Single positivity conditions for spinless fermions on a graph of six sites and six bonds

The c are fermion operators, and n = c†c. There are N particles. Enclose the lowest eigenvalue E₀ of
  (a) H = 2n₁n₂ + 2n₂n₃ + 2n₃n₄ + 2n₄n₅ + 2n₄n₆ + 2n₅n₆ − (c†₁c₂ + c†₂c₃ + c†₃c₄ + c†₄c₅ + c†₄c₆ + c†₅c₆ + h.c.); N = 3
  (b) H = 2n₁n₂ + 2n₂n₃ + 2n₃n₄ + 2n₄n₅ + 2n₄n₆ + 2n₅n₆ + (c†₁c₂ + c†₂c₃ + c†₃c₄ + c†₄c₅ + c†₄c₆ + c†₅c₆ + h.c.); N = 2

Bounds are rounded outwards (lower ones down, upper ones up). Percentages come from the rounded numbers as printed.

(a) H is unchanged by complex conjugation and the site permutation (5 6). Average the ground state over the group that these generate, and write ≃ between operators that then have equal means. Then H ≃ −2c†₁c₂ − 2c†₂c₃ − 2c†₃c₄ − 4c†₄c₅ − 2c†₅c₆ + 2n₁n₂ + 2n₂n₃ + 2n₃n₄ + 4n₄n₅ + 2n₅n₆. The aim is to write this as a constant plus positive multiples of operators P with ⟨P⟩ ≥ 0. Below, |A|² is A†A. The standard conditions D, Q and G are A†A for A made of cc, c†c† and c†c, while T1 and T2 are A†A + AA† for ccc and c†cc.

With inequalities on single sites and bonds, the operators are
  P₁ = n₁n₂ (D)
  P₂ = (1 − n₁)(1 − n₂) = 1 − n₁ − n₂ + n₁n₂ (Q)
  P₃ = |n₁(1 − n₂) − c†₁c₂|² = n₁ + n₂ − 2n₁n₂ − (c†₁c₂ + h.c.) ≃ n₁ + n₂ − 2c†₁c₂ − 2n₁n₂
  P₄ = n₂n₃ (D)
  P₅ = (1 − n₂)(1 − n₃) = 1 − n₂ − n₃ + n₂n₃ (Q)
  P₆ = |n₂(1 − n₃) − c†₂c₃|² = n₂ + n₃ − 2n₂n₃ − (c†₂c₃ + h.c.) ≃ n₂ + n₃ − 2c†₂c₃ − 2n₂n₃
  P₇ = n₃n₄ (D)
  P₈ = (1 − n₃)(1 − n₄) = 1 − n₃ − n₄ + n₃n₄ (Q)
  P₉ = |n₃(1 − n₄) − c†₃c₄|² = n₃ + n₄ − 2n₃n₄ − (c†₃c₄ + h.c.) ≃ n₃ + n₄ − 2c†₃c₄ − 2n₃n₄
  P₁₀ = n₄n₅ (D)
  P₁₁ = (1 − n₄)(1 − n₅) = 1 − n₄ − n₅ + n₄n₅ (Q)
  P₁₂ = |n₄(1 − n₅) − c†₄c₅|² = n₄ + n₅ − 2n₄n₅ − (c†₄c₅ + h.c.) ≃ n₄ + n₅ − 2c†₄c₅ − 2n₄n₅
  P₁₃ = n₅n₆ (D)
  P₁₄ = (1 − n₅)(1 − n₆) = 1 − n₅ − n₆ + n₅n₆ ≃ 1 − 2n₅ + n₅n₆ (Q)
  P₁₅ = |n₅(1 − n₆) − c†₅c₆|² = n₅ + n₆ − 2n₅n₆ − (c†₅c₆ + h.c.) ≃ 2n₅ − 2c†₅c₆ − 2n₅n₆
Then H ≃ 3P₁ + P₂ + P₃ + 3P₄ + P₅ + P₆ + 3P₇ + P₈ + P₉ + 6P₁₀ + 2P₁₁ + 2P₁₂ + 3P₁₃ + P₁₄ + P₁₅ − 6, so E₀ ≥ −6.

Allowing triangles too, the new operators are
  P₁₆ = Σn − 3 ≃ −3 + n₁ + n₂ + n₃ + n₄ + 2n₅ (mean 0)
  P₁₇ = |2n₂(1 − n₃) − c†₂c₃|² = 4n₂ + n₃ − 5n₂n₃ − (2c†₂c₃ + h.c.) ≃ 4n₂ + n₃ − 4c†₂c₃ − 5n₂n₃
  P₁₈ = |n₃(1 − n₄) − 2c†₃c₄|² = n₃ + 4n₄ − 5n₃n₄ − (2c†₃c₄ + h.c.) ≃ n₃ + 4n₄ − 4c†₃c₄ − 5n₃n₄
  P₁₉ = |c†₄ + c†₅ + c†₆|² = 3 − n₄ − n₅ − n₆ − (c†₄c₅ + c†₄c₆ + c†₅c₆ + h.c.) ≃ 3 − n₄ − 2n₅ − 4c†₄c₅ − 2c†₅c₆
  P₂₀ = n₄n₅n₆ + (1 − n₄)(1 − n₅)(1 − n₆) = 1 − n₄ − n₅ − n₆ + n₄n₅ + n₄n₆ + n₅n₆ ≃ 1 − n₄ − 2n₅ + 2n₄n₅ + n₅n₆ (T1)
Then 2H ≃ 8P₂ + 2P₃ + 5P₄ + 4P₅ + 5P₇ + 4P₈ + 6P₁₆ + P₁₇ + P₁₈ + 2P₁₉ + 4P₂₀ − 8, so E₀ ≥ −4.

For an upper bound, take the state (unnormalized; a ket lists its sites' occupations, and its own creation operators stand in the order of those sites):
  2|110100⟩ + 2|110010⟩ + 2|110001⟩ + 3|101100⟩ + 6|101010⟩ + 6|101001⟩ + 2|100110⟩ + 2|100101⟩ + 2|011010⟩ + 2|011001⟩ + |010110⟩ + |010101⟩ on sites 1, 2, 3, 4, 5 and 6, with ⟨c†₁c₂⟩ = ⟨c†₃c₄⟩ = 28/111, ⟨c†₂c₃⟩ = 10/37, ⟨c†₄c₅⟩ = ⟨c†₄c₆⟩ = 22/111, ⟨c†₅c₆⟩ = 49/111, ⟨n₁n₂⟩ = 4/37, ⟨n₂n₃⟩ = 8/111, ⟨n₃n₄⟩ = 3/37, ⟨n₄n₅⟩ = ⟨n₄n₆⟩ = 5/111, ⟨n₅n₆⟩ = 0
This gives −4·(28/111) − 2·(10/37) − 4·(22/111) − 2·(49/111) = −358/111 from the hopping and 2·(4/37) + 2·(8/111) + 2·(3/37) + 4·(5/111) = 26/37 from the interaction. So ⟨H⟩ = −280/111 ≤ −2.5225.

Hence −4 ≤ E₀ ≤ −2.5225, a gap of 46% of the energy that the trial state gains by hopping (3.225). Numerically (uncertified) E₀ ≈ −2.6154, so the lower bound has 94% of the slack.

(b) Average as before. Then H ≃ 2c†₁c₂ + 2c†₂c₃ + 2c†₃c₄ + 4c†₄c₅ + 2c†₅c₆ + 2n₁n₂ + 2n₂n₃ + 2n₃n₄ + 4n₄n₅ + 2n₅n₆.

With inequalities on single sites and bonds, the operators are
  P₁ = 2 − Σn ≃ 2 − n₁ − n₂ − n₃ − n₄ − 2n₅ (mean 0)
  P₂ = n₁n₂ (D)
  P₃ = |n₁(1 − n₂) + c†₁c₂|² = n₁ + n₂ − 2n₁n₂ + (c†₁c₂ + h.c.) ≃ n₁ + n₂ + 2c†₁c₂ − 2n₁n₂
  P₄ = |2n₁(1 − n₂) + c†₁c₂|² = 4n₁ + n₂ − 5n₁n₂ + (2c†₁c₂ + h.c.) ≃ 4n₁ + n₂ + 4c†₁c₂ − 5n₁n₂
  P₅ = n₂n₃ (D)
  P₆ = |n₂(1 − n₃) + c†₂c₃|² = n₂ + n₃ − 2n₂n₃ + (c†₂c₃ + h.c.) ≃ n₂ + n₃ + 2c†₂c₃ − 2n₂n₃
  P₇ = n₃n₄ (D)
  P₈ = (1 − n₃)(1 − n₄) = 1 − n₃ − n₄ + n₃n₄ (Q)
  P₉ = |n₃(1 − n₄) + c†₃c₄|² = n₃ + n₄ − 2n₃n₄ + (c†₃c₄ + h.c.) ≃ n₃ + n₄ + 2c†₃c₄ − 2n₃n₄
  P₁₀ = n₄n₅ (D)
  P₁₁ = (1 − n₄)(1 − n₅) = 1 − n₄ − n₅ + n₄n₅ (Q)
  P₁₂ = |n₄(1 − n₅) + c†₄c₅|² = n₄ + n₅ − 2n₄n₅ + (c†₄c₅ + h.c.) ≃ n₄ + n₅ + 2c†₄c₅ − 2n₄n₅
  P₁₃ = |n₄(1 − n₅) + 2c†₄c₅|² = n₄ + 4n₅ − 5n₄n₅ + (2c†₄c₅ + h.c.) ≃ n₄ + 4n₅ + 4c†₄c₅ − 5n₄n₅
  P₁₄ = n₅n₆ (D)
  P₁₅ = |n₅(1 − n₆) + c†₅c₆|² = n₅ + n₆ − 2n₅n₆ + (c†₅c₆ + h.c.) ≃ 2n₅ + 2c†₅c₆ − 2n₅n₆
Then 9H ≃ 15P₁ + 39P₂ + 3P₃ + 3P₄ + 36P₅ + 9P₆ + 33P₇ + 3P₈ + 9P₉ + 65P₁₀ + 8P₁₁ + 16P₁₂ + P₁₃ + 36P₁₄ + 9P₁₅ − 41, so E₀ ≥ −41/9 ≥ −4.5556.

Allowing triangles too, the new operators are
  P₁₆ = (1 − n₂)(1 − n₃) = 1 − n₂ − n₃ + n₂n₃ (Q)
  P₁₇ = |n₄(1 − n₅) + 3c†₄c₅|² = n₄ + 9n₅ − 10n₄n₅ + (3c†₄c₅ + h.c.) ≃ n₄ + 9n₅ + 6c†₄c₅ − 10n₄n₅
  P₁₈ = |c₄ + c₅ + c₆|² = n₄ + n₅ + n₆ + (c†₄c₅ + c†₄c₆ + c†₅c₆ + h.c.) ≃ n₄ + 2n₅ + 4c†₄c₅ + 2c†₅c₆
  P₁₉ = |c₄ + c₅ + 2c₆|² = n₄ + n₅ + 4n₆ + (c†₄c₅ + 2c†₄c₆ + 2c†₅c₆ + h.c.) ≃ n₄ + 5n₅ + 6c†₄c₅ + 4c†₅c₆
Then 11H ≃ 17P₁ + 47P₂ + 5P₃ + 3P₄ + 42P₅ + 11P₆ + 41P₇ + 3P₈ + 11P₉ + 54P₁₀ + 22P₁₄ + 2P₁₆ + P₁₇ + 5P₁₈ + 3P₁₉ − 39, so E₀ ≥ −39/11 ≥ −3.5455.

For an upper bound, take the state:
  |110000⟩ − 3|101000⟩ + 5|100100⟩ − 2|100010⟩ − 2|100001⟩ + 2|011000⟩ − 5|010100⟩ + 2|010010⟩ + 2|010001⟩ + 2|001100⟩ − |001010⟩ − |001001⟩ on sites 1, 2, 3, 4, 5 and 6, with ⟨c†₁c₂⟩ = −39/86, ⟨c†₂c₃⟩ = −17/86, ⟨c†₃c₄⟩ = −25/86, ⟨c†₄c₅⟩ = ⟨c†₄c₆⟩ = −11/43, ⟨c†₅c₆⟩ = 9/86, ⟨n₁n₂⟩ = 1/86, ⟨n₂n₃⟩ = ⟨n₃n₄⟩ = 2/43, ⟨n₄n₅⟩ = ⟨n₄n₆⟩ = ⟨n₅n₆⟩ = 0
This gives 2·(−39/86) + 2·(−17/86) + 2·(−25/86) + 4·(−11/43) + 2·(9/86) = −116/43 from the hopping and 2·(1/86) + 4·(2/43) = 9/43 from the interaction. So ⟨H⟩ = −107/43 ≤ −2.4883.

Hence −3.5455 ≤ E₀ ≤ −2.4883, a gap of 39% of the energy that the trial state gains by hopping (2.698). Numerically E₀ ≈ −2.5229, so the lower bound has 97% of the slack.